Order of two Bloch levels at Γ in a monoclinic lattice with space group Pc

A particle in the infinite continuum has H = −∇² + V, with

V = 0.3 C₁ + 0.5 C₂ − 0.4 C₃ − 0.4 C₄
C₁ = cos x
C₂ = sin x
C₃ = sin x cos y
C₄ = sin(x − z) sin y

The coordinates are the phases bᵢ·r of the cell's reciprocal basis, so ∇² = ∂x² + 0.5∂x∂z + 0.75∂y² + 2∂z², with energies in units of ħ²b₁²/2m. Reciprocal vectors G = (h, j, l) have integer entries, and |G|² = h² + 0.5hl + 0.75j² + 2l².

At Bloch vector k = (0, 0, 0), sector A is even under (x, y, z) → (x, −y, z + π). Sector B is odd under (x, −y, z + π). Bound their lowest levels, E_A and E_B, and Δ = E_B − E_A.

Bounds are rounded outwards (lower ones down, upper ones up). Percentages and bounds on Δ come from the printed numbers.

Term by term V ≥ −(0.3×1 + 0.5×1 + 0.4×1 + 0.4×1) = −1.6, and subdividing the cell proves V ≥ v = −1.13.

Sector A has symmetrized waves of kinetic energy 0, 0.75, 1, …, of which eleven are needed.

function | kinetic energy t | mean square
f₁ = 1 | 0 | 1
f₂ = cos y | 0.75 | 1/2
f₃ = cos x | 1 | 1/2
f₄ = sin x | 1 | 1/2
f₅ = sin x cos y | 1.75 | 1/4
f₆ = sin y cos z | 2.75 | 1/4
f₇ = sin(x − z) sin y | 3.25 | 1/4
f₈ = cos 2x | 4 | 1/2
f₉ = sin 2x | 4 | 1/2
f₁₀ = cos 2x cos y | 4.75 | 1/4
f₁₁ = cos(2x − z) sin y | 5.75 | 1/4

C₁f₁ = f₃
C₂f₁ = f₄
C₃f₁ = f₅
C₄f₁ = f₇
Vf₁ = 0.3 f₃ + 0.5 f₄ − 0.4 f₅ − 0.4 f₇
C₁f₄ = (1/2) f₉
C₂f₄ = (1/2) f₁ − (1/2) f₈
C₃f₄ = (1/2) f₂ − (1/2) f₁₀
C₄f₄ = (1/2) f₆ − (1/2) f₁₁
Vf₄ = 0.25 f₁ − 0.2 f₂ − 0.2 f₆ − 0.25 f₈ + 0.15 f₉ + 0.2 f₁₀ + 0.2 f₁₁

So f₁ has energy θ = 0, and squared couplings (after normalization) w₃ = 0.3²/2 = 0.045, w₄ = 0.5²/2 = 0.125, w₅ = 0.4²/4 = 0.04 and w₇ = 0.4²/4 = 0.04. Orthogonal to f₁ and f₄, H ≥ t + v ≥ 0.75 − 1.13 = −0.38. So E = −0.429 is a lower bound if the Schur complement of H − E on f₁ and f₄ is nonnegative. Each other function lowers that by at most the product of its couplings over t + v − E, which leaves [[a, b], [b, c]], with
a = 0.429 − 0.045/0.299 − 0.04/1.049 − 0.04/2.549 ≥ 0.2246
c = 0.7145 − 0.02/0.049 − 0.01/2.049 − 0.0425/3.299 − 0.01/4.049 − 0.01/5.049 ≥ 0.2841
b = 0.25
As a > 0 and ac ≥ b², E_A ≥ −0.429. From above, f₁ + u f₄ has energy (0.5 u + 0.5 u²)/(1 + 0.5 u²), and u = −0.45 gives E_A ≤ −0.112.

Sector B starts at t = 0.75, 1.75, 1.75, …, of which 14 are needed.

function | t | mean square
g₁ = sin y | 0.75 | 1/2
g₂ = sin x sin y | 1.75 | 1/4
g₃ = cos x sin y | 1.75 | 1/4
g₄ = cos z | 2 | 1/2
g₅ = sin(x − z) | 2.5 | 1/2
g₆ = sin 2y | 3 | 1/2
g₇ = sin x sin 2y | 4 | 1/4
g₈ = sin 2x sin y | 4.75 | 1/4
g₉ = cos 2x sin y | 4.75 | 1/4
g₁₀ = cos(2x − z) | 5 | 1/2
g₁₁ = cos 2y cos z | 5 | 1/4
g₁₂ = sin(x − z) cos 2y | 5.5 | 1/4
g₁₃ = cos 2x sin 2y | 7 | 1/4
g₁₄ = cos(2x − z) cos 2y | 8 | 1/4

C₁g₁ = g₃
C₂g₁ = g₂
C₃g₁ = (1/2) g₇
C₄g₁ = (1/2) g₅ − (1/2) g₁₂
Vg₁ = 0.5 g₂ + 0.3 g₃ − 0.2 g₅ − 0.2 g₇ + 0.2 g₁₂
C₁g₂ = (1/2) g₈
C₂g₂ = (1/2) g₁ − (1/2) g₉
C₃g₂ = (1/4) g₆ − (1/4) g₁₃
C₄g₂ = (1/4) g₄ − (1/4) g₁₀ − (1/4) g₁₁ + (1/4) g₁₄
Vg₂ = 0.25 g₁ − 0.1 g₄ − 0.1 g₆ + 0.15 g₈ − 0.25 g₉ + 0.1 g₁₀ + 0.1 g₁₁ + 0.1 g₁₃ − 0.1 g₁₄

Here θ = 0.75, and w₂ = 0.5²/2 = 0.125, w₃ = 0.3²/2 = 0.045, w₅ = 0.2² = 0.04, w₇ = 0.2²/2 = 0.02 and w₁₂ = 0.2²/2 = 0.02. Keeping g₁ and g₂, with E = 0.395 below 1.75 − 1.13:
a = 0.355 − 0.045/0.225 − 0.04/0.975 − 0.02/2.475 − 0.02/3.975 ≥ 0.1008
c = 0.6775 − 0.01/0.475 − 0.01/1.475 − 0.0425/3.225 − 0.015/3.475 − 0.005/5.475 − 0.005/6.475 ≥ 0.6304
b = 0.25
As a > 0 and ac ≥ b², E_B ≥ 0.395. From above, g₁ + u g₂ has energy (0.75 + 0.5 u + 0.875 u²)/(1 + 0.5 u²), and u = −0.45 gives E_B ≤ 0.638.

So far 0.507 ≤ Δ ≤ 1.067, which already puts A lower. Now let P project on a sector's n functions of least kinetic energy, listed above or not. Ritz's upper bound ignores the rest. Schur's lower bound keeps the couplings to them, but lowers V to −1.13 among them. Aronszajn's lowers W = V + 1.13 ≥ 0 to WP(PWP)⁻¹PW, and also bounds the second level, which Temple's inequality needs.

sector | n | Ritz (upper) | Schur | Aronszajn | Temple | (upper − best lower)/splitting | time
A | 1 | 0.00 | −0.51 | −0.42 | no bound | 55% | 5 ms
A | 4 | −0.151 | −0.235 | −0.220 | −0.336 | 9.1% | 4 ms
A | 9 | −0.177 | −0.200 | −0.199 | −0.259 | 2.9% | 5 ms
A | 21 | −0.1927 | −0.1938 | −0.1938 | −0.2000 | 0.15% | 6 ms
A | 48 | −0.193567 | −0.193595 | −0.193594 | −0.193911 | 0.0036% | 10 ms
A | 109 | −0.19359120 | −0.19359137 | −0.19359137 | −0.19359463 | 2.2×10⁻⁵% | 29 ms
B | 1 | 0.75 | 0.24 | 0.33 | no bound | 55% | 5 ms
B | 3 | 0.602 | 0.534 | 0.540 | 0.258 | 8.2% | 5 ms
B | 7 | 0.580 | 0.559 | 0.560 | 0.521 | 2.6% | 5 ms
B | 16 | 0.573 | 0.561 | 0.562 | 0.534 | 1.5% | 6 ms
B | 39 | 0.56438 | 0.56401 | 0.56402 | 0.56201 | 0.048% | 10 ms
B | 86 | 0.5640627 | 0.5640607 | 0.5640608 | 0.5640377 | 0.00025% | 23 ms

Hence 0.75765200 ≤ Δ ≤ 0.75765407, and A is lower. Among all the levels at this k (uncertified), E_A is band 1 and E_B is band 3.

First-order perturbation theory gives Δ = 0.75. Second order gives 0 − 0.17/1 − 0.04/1.75 − 0.04/3.25 ≈ −0.205 for A, which is provably too low, by about 1.5% of |Δ|. For B it gives 0.75 − 0.17/1 − 0.04/1.75 − 0.02/3.25 − 0.02/4.75 ≈ 0.547, which is provably too low, by about 2.3% of |Δ|.

Against E_B ≈ 0.56406, at n = 7 the Ritz value, 0.57925, is 0.01519 too high and the Schur bound, 0.55943, is 0.00463 too low. The omitted part of the state has mean kinetic energy 4.4 and mean potential −0.4 (uncertified), where the bound assumes −1.13. Giving every omitted function the least of their kinetic energies, 2.75, makes the Schur bound 0.52600, which multiplies its error by 8.2. Using the floor −1.6 instead makes the Schur bound 0.55487, which multiplies its error by 2.0.